Thermal magnetization of the spin-½ Heisenberg ferromagnet in a field on the alternating chain at T = 6

The infinite alternating chain has sites A and B in each cell (x). With a bare letter meaning cell 0, the bonds of type 1 are the translates of A–B; those of type 2 are the translates of A–B(−1). Each site has Pauli matrices σ = (X, Y, Z), and H is the sum of −σᵢ·σⱼ over bonds of type 1, −(1/2) σᵢ·σⱼ over bonds of type 2 and −4 Zᵢ over sites. Bound ⟨Z₁⟩, where spin 1 is on A, in any equilibrium state at temperature T = 6 that has all of H's symmetries.

Bounds are rounded outwards (lower ones down, upper ones up), unless marked "about". Gaps come from the printed numbers.

In equilibrium no local operator a can lower the free energy, which gives the energy–entropy balance ⟨a†[H,a]⟩/T ≥ ⟨a†a⟩ ln(⟨a†a⟩/⟨aa†⟩). The right side is convex, and so at least its tangent (1 + t)⟨a†a⟩ − c⟨aa†⟩ whenever c ≥ eᵗ.

Number the nearby sites 2 = B, 3 = B(−1), 4 = A(1). Then [H, X₁] = 2iZ₁Y₂ − 2iY₁Z₂ + iZ₁Y₃ − iY₁Z₃ − 8iY₁ and [H, Z₁] = 2iY₁X₂ − 2iX₁Y₂ + iY₁X₃ − iX₁Y₃, and so on. Symmetry, with complex conjugation, reduces the averages needed below to m₁ = ⟨Z₁⟩, m₂ = ⟨X₁X₂⟩, m₃ = ⟨X₁X₃⟩, m₄ = ⟨Z₁Z₃⟩, m₅ = ⟨X₁X₂Z₃⟩, m₆ = ⟨Z₁X₂X₃⟩, m₇ = ⟨Z₁Z₂⟩, m₈ = ⟨X₁Z₂X₃⟩, m₉ = ⟨Z₁Z₂Z₃⟩ and m₁₀ = ⟨Z₂Z₃⟩. Each inequality is scaled to whole numbers.

For a lower bound:
a = X₂ + iY₂ + X₁ + iY₁ has ⟨a†a⟩ = 4 − 4m₁ + 4m₂, ⟨aa†⟩ = 4 + 4m₁ + 4m₂ and ⟨a†[H,a]⟩ = −32 + 28m₁ − 32m₂ + 4m₃ + 4m₄ − 4m₅ + 4m₆, and with t = −1, c = 3/8 gives −23 + 37m₁ − 23m₂ + 4m₃ + 4m₄ − 4m₅ + 4m₆ ≥ 0.
a = X₂ + iY₂ − X₁ − iY₁ has ⟨a†a⟩ = 4 − 4m₁ − 4m₂, ⟨aa†⟩ = 4 + 4m₁ − 4m₂ and ⟨a†[H,a]⟩ = −32 + 12m₁ + 48m₂ + 4m₃ + 4m₄ + 4m₅ − 4m₆ + 16m₇, and with t = −1, c = 3/8 gives −23 + 21m₁ + 39m₂ + 4m₃ + 4m₄ + 4m₅ − 4m₆ + 16m₇ ≥ 0.
a = X₁X₂ + iX₁Y₂ + iY₁X₂ − Y₁Y₂ has ⟨a†a⟩ = 4 − 8m₁ + 4m₇, ⟨aa†⟩ = 4 + 8m₁ + 4m₇ and ⟨a†[H,a]⟩ = −64 + 120m₁ + 8m₃ + 8m₄ − 64m₇ − 8m₈ − 8m₉ + 8m₁₀, and with t = −2, c = 1/7 gives −32 + 69m₁ + 7m₃ + 7m₄ − 32m₇ − 7m₈ − 7m₉ + 7m₁₀ ≥ 0.
The positive operator (1 − Z₂)(1 − Z₁Z₃) gives 1 − m₁ − m₄ + m₉ ≥ 0.
The positive operator (1 − X₁X₃)(1 − Y₁Y₃) gives 1 − 2m₃ − m₄ ≥ 0.
Added with weights 10, 6, 3, 20, 41, these make −403 + 683m₁ + 4m₂ + 3m₃ + 24m₄ − 16m₅ + 16m₆ − 21m₈ − m₉ + 21m₁₀ ≥ 0. As no m exceeds 1 in size, m₁ ≥ 297/683, about 0.435.

For an upper bound:
a = X₂ − iY₂ has ⟨a†a⟩ = 2 + 2m₁, ⟨aa†⟩ = 2 − 2m₁ and ⟨a†[H,a]⟩ = 16 + 22m₁ + 4m₂ + 2m₃ + 2m₄ + 4m₇, and with t = 2, c = 15/2 gives 35 − 52m₁ + 2m₂ + m₃ + m₄ + 2m₇ ≥ 0.
The positive operator (1 − X₁X₂)(1 − Y₁Y₂) gives 1 − 2m₂ − m₇ ≥ 0.
Added with weights 1, 1, these make 36 − 52m₁ + m₃ + m₄ + m₇ ≥ 0. As no m exceeds 1 in size, m₁ ≤ 3/4.

Imposing this for every a on k connected sites, at 12 equally spaced t up to ±1.375, with stationarity and positive density matrices on k + 1 sites, is a semidefinite program. Gaps are relative to a 14-site cluster's uncertified 0.66.
k | shapes of k sites | unknown averages | m₁ ≥ | m₁ ≤ | gap | time
1 | 1 | 5 | 0.393 | 0.760 | 56% | 0.3 s
2 | 2 | 11 | 0.631 | 0.681 | 7.6% | 0.3 s
3 | 1 | 41 | 0.654 | 0.674 | 3.0% | 1 s

At k = 3, the range is [−1.000, 1.000] without the balance inequalities, [0.654, 1.000] with only the negative t, [0.430, 0.674] with only the positive t, and [0.644, 0.694] with four t up to ±1.125. Leaving out stationarity changes neither end by as much as 0.001. At other temperatures, with the t spaced to suit, it is [0.174, 0.176] at T = 24, [0.352, 0.360] at T = 12, [0.924, 0.939] at T = 3 and [0.996, 0.998] at T = 3/2.